Free energy of the four-state Potts antiferromagnet on the bilayer trellis lattice with two types of bond

The infinite bilayer trellis lattice has sites A, B, C and D in each cell (x,y). With a bare letter meaning cell 0, the bonds of type 1 are the translates of A–A(1,0), A–C, A–C(−1,0), A–C(0,−1), B–B(1,0), B–D, B–D(−1,0), B–D(0,−1), C–C(1,0) and D–D(1,0); those of type 2 are the translates of A–B and C–D. Each site has one of the colours a, b, c, d, and δᵢⱼ is 1 for equal colours and 0 otherwise. The Boltzmann weight has a factor (1/2)^δᵢⱼ for each bond of type 1 and (1/4)^δᵢⱼ for each bond of type 2. Z sums these weights on a box of N sites with free boundaries. Bound p = lim (ln Z)/N, which is −βf per site.

Bounds are rounded outwards (lower ones down, upper ones up), and the gaps between them come from the printed numbers.

The best product state found is uniform. By Gibbs–Bogoliubov, p is at least any state's entropy plus its mean log weight, here ln 4 + (5/8) ln(1/2) + (1/8) ln(1/4), so p ≥ 0.7797.

Order the sites by y, then x, then letter, and write the weight as a product of one factor W per site, which depends on that site and on a few earlier ones, its shield. Summing over the last site turns its W into a number R(shield), and so on backwards, so each site multiplies Z by between min R and max R. Moving a positive factor from some sites in one W to their translates in another leaves p unchanged, and can make R more even. Each site is numbered 0, and its shield 1, 2, … is the first k of its list, but always includes those before the semicolon, with which it interacts.
A: C(−1,0), A(−1,0), C(0,−1); D(−1,0), B(−1,0), D(0,−1), C(1,−1)
B: A, D(−1,0), B(−1,0), D(0,−1); D(1,−1), C(−1,0), C(1,−1)
C: A, C(−1,0); B, D(−1,0), C(1,−1), D(1,−1), C(2,−1)
D: C, B, D(−1,0); D(1,−1), D(2,−1), A, C(1,−1)
Shield states are listed up to permuting the colours.

With nothing moved, only the sites that interact with site 0 matter.
A: W = (1/2)^(δ₀₁ + δ₀₂ + δ₀₃), so R(aaa) = 1/8 + 3 = 25/8, R(aab) = R(aba) = R(abb) = 1/4 + 1/2 + 2 = 11/4, R(abc) = 3×1/2 + 1 = 5/2.
B: W = (1/2)^(δ₀₂ + δ₀₃ + δ₀₄) · (1/4)^δ₀₁, so R(aaaa) = 1/32 + 3 = 97/32, R(aaab) = R(aaba) = R(abaa) = 1/16 + 1/2 + 2 = 41/16, R(aabc) = R(abac) = R(abca) = 1/8 + 2×1/2 + 1 = 17/8, R(abbc) = R(abcb) = R(abcc) = 2×1/4 + 1/2 + 1 = 2, R(abcd) = 1/4 + 3×1/2 = 7/4, and otherwise R = 19/8.
C: W = (1/2)^(δ₀₁ + δ₀₂), so R(aa) = 1/4 + 3 = 13/4, R(ab) = 2×1/2 + 2 = 3.
D: W = (1/2)^(δ₀₂ + δ₀₃) · (1/4)^δ₀₁, so R(aaa) = 1/16 + 3 = 49/16, R(aab) = R(aba) = 1/8 + 1/2 + 2 = 21/8, R(abb) = 2×1/4 + 2 = 5/2, R(abc) = 1/4 + 2×1/2 + 1 = 9/4.
Hence 5/2 × 7/4 × 3 × 9/4 ≤ e^(4p) ≤ 25/8 × 97/32 × 13/4 × 49/16, and 0.846 ≤ p ≤ 1.137.

At k = 2, move factors from 1,2 of A to 0,1 of C; 2,3 of B to 0,2 of D; 1,2 of C to 0,1 of A and 2,3 of D to 0,2 of B.
A: W = (1/2)^(δ₀₁ + δ₀₂ + δ₀₃) · (9/10)^δ₁₂ · (12/11)^δ₀₁, so R(aaa) = 27/220 + 3×9/10 = 621/220, R(aab) = 27/110 + 9/20 + 2×9/10 = 549/220, R(aba) = 3/11 + 1/2 + 2 = 61/22, R(abb) = 6/11 + 1/4 + 2 = 123/44, R(abc) = 6/11 + 2×1/2 + 1 = 28/11.
B: W = (1/2)^(δ₀₂ + δ₀₃ + δ₀₄) · (1/4)^δ₀₁ · (6/7)^δ₂₃ · (8/7)^δ₀₂, so R(aaaa) = 255/98, R(aaab) = 108/49, R(aaba) = 18/7, R(aabb) = 67/28, R(aabc) = 15/7, R(abaa) = 1/16 + 4/7 + 2 = 295/112, R(abab) = 135/56, R(abac) = R(abca) = 123/56, R(abba) = 405/196, R(abbb) = 201/98, R(abbc) = 3/14 + 12/49 + 3/7 + 6/7 = 171/98, R(abcb) = 57/28, R(abcc) = 29/14, R(abcd) = 51/28.
C: W = (1/2)^(δ₀₁ + δ₀₂) · (10/9)^δ₀₁ · (11/12)^δ₁₂, so R(aa) = 55/216 + 3×11/12 = 649/216, R(ab) = 5/9 + 1/2 + 2 = 55/18.
D: W = (1/2)^(δ₀₂ + δ₀₃) · (1/4)^δ₀₁ · (7/6)^δ₀₂ · (7/8)^δ₂₃, so R(aaa) = 49/768 + 3×7/8 = 2065/768, R(aab) = 7/48 + 1/2 + 2 = 127/48, R(aba) = 1/8 + 7/12 + 2 = 65/24, R(abb) = 7/32 + 49/192 + 2×7/8 = 427/192, R(abc) = 1/4 + 7/12 + 1/2 + 1 = 7/3.
Hence 549/220 × 171/98 × 649/216 × 427/192 ≤ e^(4p) ≤ 621/220 × 295/112 × 55/18 × 65/24, and 0.842 ≤ p ≤ 1.030.

At k = 5, move factors from 1,2 of A to 0,1 of C; 1,2 of B to 0,4 of A; 1,3 of B to 0,5 of A; 2,3 of B to 0,2 of D; 1,2 of C to 0,1 of A; 2,3 of D to 0,2 of B; 1,2 of D to 0,3 of C and 1,3 of D to 0,4 of C.
A: W = (1/2)^(δ₀₁ + δ₀₂ + δ₀₃) · (9/10)^δ₁₂ · (8/7)^δ₀₄ · (7/6)^δ₀₅ · (15/14)^δ₀₁. The 51 sums run from R(aabaa) = 0.321 + 0.450 + 2×0.900 = 2.571 to R(aaabb) = 0.121 + 1.200 + 2×0.900 = 3.121.
B: W = (1/2)^(δ₀₂ + δ₀₃ + δ₀₄) · (1/4)^δ₀₁ · (7/8)^δ₁₂ · (6/7)^δ₁₃ · (13/14)^δ₂₃ · (15/14)^δ₀₂. The 51 sums run from R(abcda) = 0.250 + 0.536 + 2×0.500 = 1.786 to R(aabaa) = 0.0586 + 0.4375 + 2×0.8750 ≈ 2.246.
C: W = (1/2)^(δ₀₁ + δ₀₂) · (10/9)^δ₀₁ · (14/15)^δ₁₂ · (9/8)^(δ₀₃ + δ₀₄). The 51 sums run from R(aaaaa) = 0.3281 + 3×0.9333 = 3.128 to R(abcca) = 0.5556 + 0.5000 + 1.2656 + 1 ≈ 3.321.
D: W = (1/2)^(δ₀₂ + δ₀₃) · (1/4)^δ₀₁ · (14/13)^δ₀₂ · (14/15)^δ₂₃ · (8/9)^(δ₁₂ + δ₁₃). The 51 sums run from R(aaaaa) = 0.0496 + 3×0.7374 ≈ 2.262 to R(abaaa) = 0.111 + 0.479 + 2×0.889 = 2.368.
Hence, rounding outwards, 2.571 × 1.785 × 3.128 × 2.261 ≤ e^(4p) ≤ 3.121 × 2.247 × 3.322 × 2.368, and 0.869 ≤ p ≤ 1.003.

Next, arbitrary moved factors are optimized for each side separately, the lower one by a local search. The upper bound is then the Markov entropy decomposition, which replaces the entropy per site by that of a site given its shield. Gaps are relative to Δ = p − 0.7798, the gain over uniformly random states, which is 0.164 at the midpoint of the best bounds.
k | shield states | p ≥ | p ≤ | gap/Δ | time
2 | 27 | 0.867 | 1.027 | 98% | 0.09 s
3 | 30 | 0.873 | 1.027 | 94% | 0.09 s
4 | 60 | 0.895 | 1.008 | 69% | 0.1 s
5 | 204 | 0.910 | 0.986 | 46% | 0.2 s
6 | 748 | 0.928 | 0.962 | 21% | 0.6 s
7 | 2,860 | 0.937 | 0.951 | 8.5% | 4 s

The Bethe approximation, 0.9486, is not excluded by the bounds. At k = 5, the upper bound is 1.137 with nothing moved, no better with one-site factors, 0.989 with pairs and 0.986 with triples, as with all factors.

The local distribution that attains the k = 7 upper bound has, uncertified, ⟨δᵢⱼ⟩ = 0.143 on type 1 and ⟨δᵢⱼ⟩ = 0.068 on type 2, against 0.250 and 0.250 in the product state. With the weight (1/4)^(δᵢⱼ) changed to w^(δᵢⱼ), the bounds on p are these.
w | product state ≥ | k = 5 ≥ | k = 5 ≤
1/10 | 0.671 | 0.881 | 0.970
1/6 | 0.729 | 0.894 | 0.977
1/5 | 0.751 | 0.901 | 0.981
1/4 | 0.779 | 0.910 | 0.986
1/3 | 0.815 | 0.926 | 0.994
2/5 | 0.838 | 0.938 | 1.001
3/5 | 0.889 | 0.973 | 1.021